Pairing of 32 active neutrons in orbits of a spherical Nilsson potential: quasi-spin bounds

Above a frozen core, the model keeps five levels (1f7/2, 0h9/2, 2p3/2, 0i13/2, 1f5/2) at ε = 0, 1.3, 2.6, 2.7, 3.4 MeV, with room for Ω = 4, 5, 2, 7, 3 time-reversed pairs. All 32 neutrons are paired (seniority 0). With p_j pairs in level j, and S₊ = Σ S_j₊ creating a pair in any state,
H = 2.6 p₂ + 5.2 p₃ + 5.4 p₄ + 6.8 p₅ − G S₊S₋, G = 0.8 MeV.
Bound the lowest energy E in this sector.

Bounds are rounded outwards (lower ones down, upper ones up), and the terms that go into them to the safe side. Gaps come from the printed numbers, unless stated otherwise.

The levels are quasi-spins 2, 5/2, 1, 7/2, 3/2, with S_j₊S_j₋ = p_j(Ω_j − p_j + 1). The Fermi sea p = (4, 5, 2, 5, 0) gives E ≤ 50.4 − 0.8·(4·1 + 5·1 + 2·1 + 5·3) = 29.6. The total quasi-spin is ≤ 21/2, so its Casimir gives S₊S₋ ≤ 16·6 = 96 and E ≥ 50.4 − 0.8·96 = −26.4. The state φ that attains 96 fills each level to 16/21, and has energy (16/21)·81.6 − 76.8 ≤ −14.6.

Cauchy–Schwarz. Here the hole ordering S₊S₋ = S₋S₊ + 11 does better. With weights w = 0.17, 0.22, 0.12, 0.32, 0.17 of sum 1, S₋S₊ ≤ Σ S_j₋S_j₊/w_j, so H ≥ Σ f_j(p_j) − 8.8 with convex f_j:
f₁ = −(0.8/0.17)(p + 1)(4 − p), increments −9.4, 0, 9.4, 18.8
f₂ = 2.6 p − (0.8/0.22)(p + 1)(5 − p), increments −8.3, −1.0, 6.2, 13.5, 20.8
f₃ = 5.2 p − (0.8/0.12)(p + 1)(2 − p), increments 5.2, 18.5
f₄ = 5.4 p − (0.8/0.32)(p + 1)(7 − p), increments −7.1, −2.1, 2.9, 7.9, 12.9, 17.9, 22.9
f₅ = 6.8 p − (0.8/0.17)(p + 1)(3 − p), increments 2.1, 11.5, 20.9
The 16 smallest increments end at 17.9 (next: 18.5) and give p = (3, 4, 1, 6, 2), so E ≥ −18.83 − 7.79 − 8.14 + 14.9 − 0.52 − 8.8 ≥ −29.2.

Pair vibrations (RPA). Close the lowest four levels, with 18 pairs and energy 61.2. Let b = S_j₋/√Ω_j above and S_j₊/√Ω_j below. Then b†b is at most the number of excitations and [b, b†] ≤ 1, so Bogoliubov's sum of squares for true bosons, if stable, still bounds H from below. Give the bosons the coupling 0.053, and bound the other 0.747 of G by the Casimir. The modes solve
4/z + 5/(z − 2.6) + 2/(z − 5.2) + 7/(z − 5.4) + 3/(6.8 − z) = 1/0.053.
At z = 6.08 the left side is at most 0.66 + 1.44 + 2.28 + 10.30 + 4.17 < 1/0.053, so this chemical potential is stable, and the roots below that are ≤ 0.19, 2.85, 5.24 and 6.08. Their shifts from the closed levels give the zero-point energy, and the two missing pairs count at the chemical potential, so E ≥ 61.2 − 2·6.08 − (0.19 − 0) − (2.85 − 2.6) − (5.24 − 5.2) − (6.08 − 5.4) − 0.747·96 ≥ −23.9.

Two-level pieces. Write H as a sum of four pieces, each with one step of the spectrum and a share of G, so that E is at least the sum of their minima. With q pairs above level k, a piece is tridiagonal in q, for two quasi-spins that Perron–Frobenius makes maximal.
k | piece | quasi-spins | q | lowest ≥
1 | 2.6 q − 0.24 S₊S₋ | 2, 17/2 | 12 to 16 | 9.956
2 | 2.6 q − 0.36 S₊S₋ | 9/2, 6 | 7 to 12 | −11.632
3 | 0.2 q − 0.032 S₊S₋ | 11/2, 5 | 5 to 10 | −1.608
4 | 1.4 q − 0.168 S₊S₋ | 9, 3/2 | 0 to 3 | −13.245
Piece 1 has diagonal (12.96, 16.76, 21.52, 27.24, 33.92) and off-diagonal −0.24·(√260, √336, √270, √128). Shifted by −9.956, its pivots are 3.00, 1.82, 0.922, 0.421, 6.4 > 0.
Piece 2 has diagonal (−0.16, 0.64, 2.88, 6.56, 11.68, 18.24) and off-diagonal −0.36·(√360, 24, √630, √528, √300). Shifted by 11.632, its pivots are 11.5, 8.21, 5.41, 3.11, 1.32, 0.35 > 0.
Piece 4 has diagonal (−8.064, −9.184, −9.632, −9.408) and off-diagonal −0.168·(12, √240, √210). Shifted by 13.245, its pivots are 5.18, 3.28, 1.55, 0.0023 > 0.
Summing all four, E ≥ −16.53.

Barta. No off-diagonal element of H is positive, so E is at least the least local energy Hψ/ψ of any ψ > 0. With the amplitude Π x_j^p_j on each placement of the 16 pairs, Hψ/ψ = Σ 2ε_j p_j − G[16 + (Σ p_j/x_j)(Σ (Ω_j − p_j) x_j)]. For x = 1, 0.875, 0.752, 0.742, 0.676, the five lowest of the 105 fillings p and the highest are
(4, 5, 0, 4, 3): 55 − 0.8·(16 + 19.543·3.73) ≥ −16.117
(4, 5, 1, 3, 3): 54.8 − 0.8·(16 + 19.5251·3.72) ≥ −16.107
(4, 5, 0, 7, 0): 50.8 − 0.8·(16 + 19.1483·3.532) ≥ −16.106
(4, 5, 1, 6, 0): 50.6 − 0.8·(16 + 19.1304·3.522) ≥ −16.102
(0, 4, 2, 7, 3): 79 − 0.8·(16 + 21.1029·4.875) ≥ −16.102
(2, 5, 2, 7, 0): 61.2 − 0.8·(16 + 19.8079·4.028) ≥ −15.429
So E ≥ −16.117.

The projected BCS state (S₁₊ + 0.87 S₂₊ + 0.74 S₃₊ + 0.73 S₄₊ + 0.67 S₅₊)¹⁶|0⟩/16! has a squared norm of about 18.2, the t¹⁶ coefficient of (1 + t)⁴ (1 + 0.7569 t)⁵ (1 + 0.5476 t)² (1 + 0.5329 t)⁷ (1 + 0.4489 t)³. It has ⟨p⟩ ≈ 3.36, 3.98, 1.47, 5.11, 2.08 and, from unrounded values, Σ 2ε_j⟨p_j⟩ ≤ 59.7368 and ⟨S₊S₋⟩ ≥ 94.4913, so E ≤ 59.7368 − 0.8·94.4913 ≤ −15.856. Barta's least and greatest local energies Hψ/ψ for a converged ψ > 0 (105 components, 10 ms) give −15.858 ≤ E ≤ −15.857, with ⟨p⟩ ≈ 3.35, 3.97, 1.47, 5.12, 2.08. That upper bound is a gain of 45.457 MeV on the sea, of which this projected state misses 0.0022%.

The column G = 0.8 gives the gap from each lower bound above to −15.857, as a share of that gain. The other two use their own gains, and retuned, unrounded bounds.
method | G = 0.2 | G = 0.8 | G = 3.2 | time
Casimir | 120% | 23% | 5.4% | <1 ms
Cauchy–Schwarz | 39% | 29% | 25% | 40 ms
bosons | 73% | 18% | 4.2% | 80 ms
two-level pieces | 25% | 1.5% | 0.083% | 40 ms
Barta | 7.5% | 0.57% | 0.033% | 20 ms